A particle in a polyiamond of 25 triangles

·· ·· ▼A ▲B ·· ▲C ▼D ▲E ▼F ▲G
·· ▼H ▲I ▼J ▲K ▼L ▲M ▼N ·· ▼O
·· ▲P ▼Q ▲R ▼S ▲T ▼U ▲V ·· ··
▲W ▼X ·· ▼Y ·· ·· ·· ·· ·· ··

These equilateral triangles of side 1 are joined along their common edges. Bound the lowest eigenvalue λ₁ of the continuum −∇² with hard walls. Is the uncorrected Crouzeix–Raviart level a lower bound?

Bounds are rounded outwards (lower ones down, upper ones up), and the tabulated levels μ are rounded down. Gaps and percentages come from the printed numbers.

The area is 25√3/4, so Faber–Krahn gives λ₁ ≥ 1.678. Along the three lattice directions, chord lengths ℓ are at most (4, 4, 3) in I, J, K, L, Q, R and S; (4, 3, 3) in C, M, T and U; (4, 3, 2) in D and N. Each chord costs at least π²/ℓ², |∇ψ|² is 2/3 of the three squared derivatives' sum, and no triangle, listed or not, has a smaller Σ1/ℓ² than the first, so λ₁ ≥ (2π²/3)(1/16 + 1/16 + 1/9) ≥ 1.553.

Crouzeix–Raviart functions are linear on each triangle and match only at edge midpoints. Their lowest level μ obeys μu = 16u − 4s, where s sums u over the other edges of an edge's two triangles. By Collatz–Wielandt, the largest s/u for any positive u on the 27 inner edges bounds μ from below:

edge | u | s | s/u ≤
AB | 15 | 49 | 3.267
BJ | 49 | 15 + 68 + 85 = 168 | 3.429
CD | 19 | 50 + 15 = 65 | 3.422
CL | 50 | 19 + 85 + 66 = 170 | 3.400
DE | 15 | 19 + 12 + 20 = 51 | 3.400
EF | 12 | 15 + 20 + 5 = 40 | 3.334
EN | 20 | 15 + 12 + 40 = 67 | 3.350
FG | 5 | 12 + 2 = 14 | 2.800
GO | 2 | 5 | 2.500
HI | 38 | 68 + 61 = 129 | 3.395
IJ | 68 | 49 + 38 + 61 + 85 = 233 | 3.427
IQ | 61 | 38 + 68 + 40 + 63 = 209 | 3.427
JK | 85 | 49 + 68 + 85 + 89 = 291 | 3.424
KL | 85 | 50 + 85 + 89 + 66 = 290 | 3.412
KS | 89 | 85 + 85 + 74 + 60 = 304 | 3.416
LM | 66 | 50 + 85 + 40 + 51 = 226 | 3.425
MN | 40 | 20 + 66 + 51 = 137 | 3.425
MU | 51 | 66 + 40 + 41 + 27 = 174 | 3.412
PQ | 40 | 61 + 13 + 63 = 137 | 3.425
PX | 13 | 40 + 4 = 44 | 3.385
QR | 63 | 61 + 40 + 74 + 40 = 215 | 3.413
RS | 74 | 89 + 63 + 40 + 60 = 252 | 3.406
RY | 40 | 63 + 74 = 137 | 3.425
ST | 60 | 89 + 74 + 41 = 204 | 3.400
TU | 41 | 51 + 60 + 27 = 138 | 3.366
UV | 27 | 51 + 41 = 92 | 3.408
WX | 4 | 13 | 3.250

So μ ≥ 16 − 4×24/7 = 16/7, from BJ. Liu's bound 1/λ₁ ≤ 1/μ + (0.1893h)² allows for what such functions miss on triangles of side h. With h = 1 it gives λ₁ ≥ 2.112. From above, take a continuous piecewise linear ψ with these values on the lattice with h = 1/2, where dots lie on the wall:

         ·   ·   ·       ·   ·   ·   ·   ·
           ·   1   ·   ·   6   6   3   1   ·
     ·   ·   ·   6   ·  11  12   6   ·   0   ·
       ·   4  11  15  17  17  10   ·   ·   ·
         ·  10  17  20  19  13   ·       ·
       ·   4  10  14  13  11   5   ·
     ·   1   ·   5   ·   ·   ·   ·   ·
   ·   0   ·   ·   ·
 ·   ·   ·       ·

With Σψ² = 3432 and Σψψ′ = 8170 over neighbouring pairs, λ₁ ≤ 32(10296 − 8170)/(10296 + 8170) ≤ 3.685. On finer meshes, the same two methods give:

h | edges | μ | lower | upper | gap/upper | time
1/2 | 129 | 2.849 | 2.778 | 3.675 | 24% | 10 ms
1/4 | 558 | 3.0518 | 3.031 | 3.350 | 9.5% | 30 ms
1/8 | 2316 | 3.131 | 3.125 | 3.246 | 3.7% | 60 ms
1/16 | 9432 | 3.1629 | 3.1615 | 3.2086 | 1.5% | 0.6 s (also bounding λ₂ to λ₅)

Given λ₂ ≥ 5.26 from the last mesh, Lehmann–Goerisch with 2933 quartic functions narrows this to 3.18472 ≤ λ₁ ≤ 3.18499.

At h = 1, μ ≈ 2.346. With λ₁ ≈ 3.1849, and from h = 1 to 1/16, μ/λ₁ − 1 is −26%, −11%, −4.2%, −1.7% and −0.69%. So μ isn't seen to exceed λ₁ on these meshes, though only Liu's term guarantees a bound. That term accounts for 17% of the slack at h = 1/2 and 6.0% at 1/16.